Bound states of a waveguide link with two leads

· · · ↑ · · ·
· · A B · · ·
· C D · · · ·
E F G H · · ·
I · J K L M →
N · O P · Q ·
R · · S · · ·

The lettered columns are 1, 3, 3, 1, 2 and 3 wide, and the rows, from the top, 3, 1, 1, 2, 3 and 2 high. Each arrow continues its row or column to infinity. With hard walls, bound the eigenvalues λₙ of −∇² below the continuum.

Bounds are rounded outwards (lower ones down, upper ones up). Gaps and binding energies come from the printed numbers.

The leads are 1 and 2 wide, so the continuum's edge is π²/4 = 2.467401. Hersch's method gives each shared border its own number p, and adds p∫ψ² over that border to the energy on one side and −p∫ψ² on the other, which changes nothing in total. Each piece then separates into intervals with these Robin coefficients at their ends (∞ at walls), and λ₁ is at least the lowest piece's level. The table gives each interval's two coefficients and its ground state, with rounded constants and coordinates measured within the piece, and adds up the exact levels, each rounded down.

piece | x ends: ground state | y ends: ground state | level ≥
A | (∞, 1.07): sin(0.828x) | (−0.35, ∞): sinh(0.130(3−y)) | 0.685 − 0.017 = 0.668
B | (−1.07, ∞): sinh(0.461(1−x)) | (∞, 3.03): sin(0.946y) | −0.213 + 0.895 = 0.682
C | (∞, −1.34): sinh(1.34x) | (0, ∞): cos(πy/2) | −1.794 + 2.467 = 0.673
D | (1.34, ∞): sin(0.857(3−x)) | (−0.31, 0.35): sinh(0.260(1−y) + 0.96) | 0.735 − 0.068 = 0.667
E | (∞, −2.36): sinh(2.31x) | (3.03, ∞): sin(2.46(1−y)) | −5.357 + 6.050 = 0.693
F | (2.36, −1.34): sinh(1.34x + 0.64) | (∞, 0): sin(πy/2) | −1.795 + 2.467 = 0.672
G | (1.34, 1): sin(0.688x + 0.47) | (−0.07, 0.31): cos(0.449y + 0.15) | 0.473 + 0.201 = 0.674
H | (−1, ∞): (1−x) | (−0.76, ∞): sin(0.828(1−y)) | 0.686
I | (∞, ∞): sin(πx) | (3.03, −3.03): exp(3.03y) | 9.869 − 9.181 = 0.688
J | (∞, 0.51): sin(0.727x) | (0.23, 0.07): cos(0.371y − 0.56) | 0.529 + 0.137 = 0.666
K | (−0.51, 1.33): sin(0.333(1−x) + 0.25) | (0.62, 0.76): cos(0.745y − 0.69) | 0.111 + 0.554 = 0.665
L | (−1.33, 0.69): cosh(1.33(2−x) + 0.57) | (∞, ∞): sin(πy/2) | −1.780 + 2.467 = 0.687
M | (−0.69, 1.34): sinh(0.683(3−x) + 0.56) | (0.68, ∞): sin(1.07(2−y)) | −0.466 + 1.142 = 0.676
N | (∞, ∞): sin(πx) | (3.03, −3.03): exp(3.03y) | 9.869 − 9.181 = 0.688
O | (∞, 0.63): sin(0.755x) | (∞, −0.23): sin(0.312y) | 0.570 + 0.097 = 0.667
P | (−0.63, ∞): sin(1.02(1−x)) | (3.03, −0.62): sinh(0.597y + 0.20) | 1.031 − 0.357 = 0.674
Q | (∞, ∞): sin(πx/3) | (∞, −0.68): sinh(0.654y) | 1.096 − 0.428 = 0.668
R | (∞, ∞): sin(πx) | (∞, −3.03): sinh(3.03y) | 9.869 − 9.181 = 0.688
S | (∞, ∞): sin(πx) | (∞, −3.03): sinh(3.03y) | 9.869 − 9.181 = 0.688

The lead at B, with p = −3.03, has π² − 3.03² ≥ 0.688 and the lead at M, with p = −1.34, has π²/4 − 1.34² ≥ 0.671. So λ₁ ≥ 0.665.

Cutting off a lead 1.5 widths down with a Robin wall of coefficient κ leaves a tail that costs at least its threshold minus κ². So λₙ is at least the smaller of that and the cut region's n-th level, which finite elements bound by Lehmann–Goerisch. The same functions, with tails that decay at the rate κ, give upper bounds. Binding is the edge minus the upper bound.

n | widest lead's κ | lower | upper | binding/edge | gap/binding
1 | 1.316 | 0.735101 | 0.735110 | 70.2% | 0.00052%
2 | 1.169 | 1.09904 | 1.09908 | 55.5% | 0.0029%
3 | 1.071 | 1.31812 | 1.31816 | 46.6% | 0.0035%
4 | 0.9804 | 1.50590 | 1.50592 | 39.0% | 0.0021%
5 | 0.7119 | 1.96035 | 1.96041 | 20.5% | 0.012%
6 | 0.3771 | 2.32513 | 2.32516 | 5.76% | 0.021%
7 | 0.179 | 2.43522 | 2.43530 | 1.30% | 0.25%

Neumann cuts at the arrows' tails (Robin ones in narrower leads) leave level 8 at or above 2.835, so exactly seven levels lie below the edge. The maps give the trial probabilities in percent (uncertified), with the sign of ψ, or ± where both signs matter.

n = 1, with under 1% in the leads:
 ·  ·  4 <1  ·  ·
 · <1  6  ·  ·  ·
<1 <1 13  1  ·  ·
<1  · 42  7  1 <1
<1  · 23  3  · <1
<1  ·  · <1  ·  ·

n = 2, with under 1% in the leads:
  ·   · +41  +2   ·   ·
  ·  +1 +19   ·   ·   ·
 <1  <1  +9  <1   ·   ·
 <1   ·  ±5  −1  <1  <1
 <1   · −20  −2   ·  <1
 <1   ·   ·  <1   ·   ·

n = 3, with 2% in the leads:
  ·   ·  <1  <1   ·   ·
  ·  <1  <1   ·   ·   ·
 <1  <1  <1  <1   ·   ·
 <1   ·  <1  <1  +2 +45
 <1   ·  <1  <1   · +51
 <1   ·   ·  <1   ·   ·

n = 4, with under 1% in the leads:
  ·   · +33  +3   ·   ·
  ·  <1  ±1   ·   ·   ·
 <1  <1 −11  −1   ·   ·
 <1   · −14  −2  −1  <1
 <1   · +31  +3   ·  <1
 <1   ·   ·  <1   ·   ·

n = 5, with under 1% in the leads (rounding makes the sum 98%):
  ·   · +16  +2   ·   ·
  ·  −2 −12   ·   ·   ·
 <1  −2 −12  +1   ·   ·
 <1   · ±13 +15  +6  <1
 <1   · −16  ±1   ·  <1
 <1   ·   ·  <1   ·   ·

n = 6, with 8% in the leads:
  ·   ·  ±1  <1   ·   ·
  ·  <1  −1   ·   ·   ·
 <1  <1  <1  <1   ·   ·
 <1   ·  +4  −1  −7 −27
 <1   ·  ±2  <1   · +49
 <1   ·   ·  <1   ·   ·

n = 7, with 9% in the leads:
  ·   ·  ±5  +1   ·   ·
  ·  <1  −4   ·   ·   ·
 <1  <1  ±2  −1   ·   ·
 <1   · ±29 −11  −8  +5
 <1   · ±15  −5   ·  −5
 <1   ·   ·  <1   ·   ·